Five neutrons in the 0h11/2 shell with a delta force: bounds on the ground state

Five neutrons occupy one j = 11/2 orbit, a finite basis of 12 states, as in the simplest model of ¹²⁵Sn on a ¹²⁰Sn core. In MeV,
H = −2 n₀ − 0.49 n₂ − 0.26 n₄ − 0.16 n₆ − 0.11 n₈ − 0.06 n₁₀,
where n_J counts the pairs of angular momentum J = 0, 2, …, 10. The pair energies are those of an attractive contact force, scaled and rounded. Bound E, the lowest of the 49 levels with any total spin I.

After allowing for any numerical error, bounds are rounded outwards (lower ones down, upper ones up), and the certificate's collected terms down. Gaps and percentages come from the printed numbers.

⟨H⟩ depends only on the mean n_J ≥ 0, so minimizing it under any conditions that every state obeys bounds E from below. There are 5·4/2 = 10 pairs, so E ≥ 10·(−2) = −20. That minimum has n₀ = 10.

The square of the rank-k multipole operator (k = 1, …, 11) can't be negative. Recoupled into pairs, it is G_k = 5 + 2 Σ R_k(J) n_J ≥ 0, with R_k(J) = −12{11/2 11/2 J; 11/2 11/2 k} (a 6j symbol). With v particles unpaired (the seniority), the quasi-spin Casimir gives n₀ = (5 − v)(9 − v)/24. The levels divide into 1 with v = 1, 14 with v = 3 and 34 with v = 5, so n₀ ≤ 4/3.

Of these 12 inequalities the minimum violates seven. Each step imposes the violated one that raises the bound most. Only the closest runners-up are named, and bounds come from the unrounded minima.
1. G₁₁ = 5 − (58786 n₀ + 35530 n₂ + 10659 n₄ + 1463 n₆ + 77 n₈ + n₁₀)/29393 is −15 there. Imposing G₁₁ ≥ 0 gives E ≥ −5.848, at n₀ ≈ 2.31 and n₆ ≈ 7.69. In its place, n₀ ≤ 4/3 would give −6.914, G₃ (which was −15) would give −10.513 and G₁ (which was −15) would give −10.543.
2. Imposing n₀ ≤ 4/3 gives E ≥ −4.662, at n₀ = 4/3, n₄ ≈ 6.08 and n₆ ≈ 2.59. In its place, G₉ (which was −5.6) would give −5.434, G₁ (which was −6.0) would give −5.808 and G₅ (which was −4.8) would give −5.821.
3. G₁ = 5 − (286 n₀ + 262 n₂ + 206 n₄ + 118 n₆ − 2 n₈ − 154 n₁₀)/143 is −8.56 there. Imposing G₁ ≥ 0 gives E ≥ −4.298, at n₀ = 4/3, n₂ ≈ 1.92, n₈ ≈ 5.73 and n₁₀ ≈ 1.02. In its place, G₉ (which was −0.35) would give −4.645.
4. G₃ = 5 − (6006 n₀ + 3198 n₂ − 1058 n₄ − 2730 n₆ + 294 n₈ + 2574 n₁₀)/3003 is −1.15 there. Imposing G₃ ≥ 0 gives E ≥ −4.297, at n₀ = 4/3, n₂ ≈ 1.83, n₆ ≈ 2.32, n₈ ≈ 1.81 and n₁₀ ≈ 2.70. In its place, G₇ (which was −0.60) would give −4.298.
5. G₅ = 5 − (14586 n₀ − 102 n₂ − 5695 n₄ + 4953 n₆ − 2445 n₈ + 4851 n₁₀)/7293 is −0.41 there. Imposing G₅ ≥ 0 gives E ≥ −4.285, at n₀ = 4/3, n₂ = 124/69, n₆ ≈ 2.13, n₈ ≈ 2.24 and n₁₀ ≈ 2.50.
Now all 12 hold, and G₁₁ is no longer tight. For a certificate, subtract the conditions with rounded multipliers, collect terms, and give all 10 pairs the lowest coefficient:
H ≥ H − 1.331 (4/3 − n₀) − 0.1473 G₁ − 0.1022 G₃ − 0.02892 G₅
≥ −3.16677 − 0.11216 n₀ − 0.11169 n₂ − 0.10640 n₄ − 0.11172 n₆ − 0.11176 n₈ − 0.11180 n₁₀
≥ −3.16677 − 10·0.11216 ≥ −4.289. The unrounded certificate, which isn't printed, proves the stronger −4.285.
Leaving out one group at a time, the linear program falls to −6.764 without the odd-rank G_k and to −5.006 without seniority, and can spare the even-rank G_k.

Trial states in this sector bound E from above. The one of seniority 1, with n_J ≈ 1.33, 0.67, 1.20, 1.73, 2.27, 2.80, gives E ≤ −3.999. The best vector in 49 determinants (9 ms), with n_J ≈ 1.33, 0.67, 1.19, 1.73, 2.28, 2.80, gives E ≤ −4.000. The best vector's excess of 0.289 MeV over −4.289 comes from the certificate's terms (multiplier times value in the unrounded state), led by 0.1473·1.00 for G₁ (51%), 0.1022·1.00 for G₃ (35%), 0.02892·1.00 for G₅ (10%) and 0.00576·1.19 for n₄ (2%).

For O of the form a†a†a† (T1) or a†a†a (T2), the three-body terms of O†O + OO† ≥ 0 cancel, which leaves 28 matrix conditions on the n_J, of size ≤ 6. Step 5 violates 15, above all T2 at rank 5/2. That one implies −93 n₀ − 49 n₂ + 217 n₄ + 4 n₆ + 65 n₈ − 47 n₁₀ ≥ 0, where step 5 has −175, and this cut alone gives −4.277. With all 28, a minimum (uncertified) has n_J ≈ 1.33, 1.27, 1.07, 1.72, 1.86, 2.75.
conditions | E ≥ | gap | time
sum rules | −20.000 | 733% | <1 ms
linear program | −4.285 | 13% | <1 ms
+ T1 | −4.282 | 13% | 20 ms
+ T2 | −4.210 | 9.6% | 50 ms
Gaps to the upper bound are shares of the 2.182 MeV of binding below −1.818, the mean energy of all states. So −4.210 ≤ E ≤ −4.000 MeV, with the lower bound from the T2 row, whose own certificate isn't printed.

For neighbouring particle numbers, the two lower bounds and the upper one are:
neutrons | levels | linear program | + T1, T2 | E ≤
3 | 15 | −2.27 | −2.21 | −2.00
4 | 33 | −4.01 | −4.01 | −4.00
5 | 49 | −4.29 | −4.21 | −4.00
6 | 58 | −6.01 | −6.01 | −6.00
7 | 49 | −6.29 | −6.21 | −6.00
The second difference E(4) + E(6) − 2E(5) is therefore between −2.02 and −1.58 MeV. So E(5) lies above the mean of its neighbours.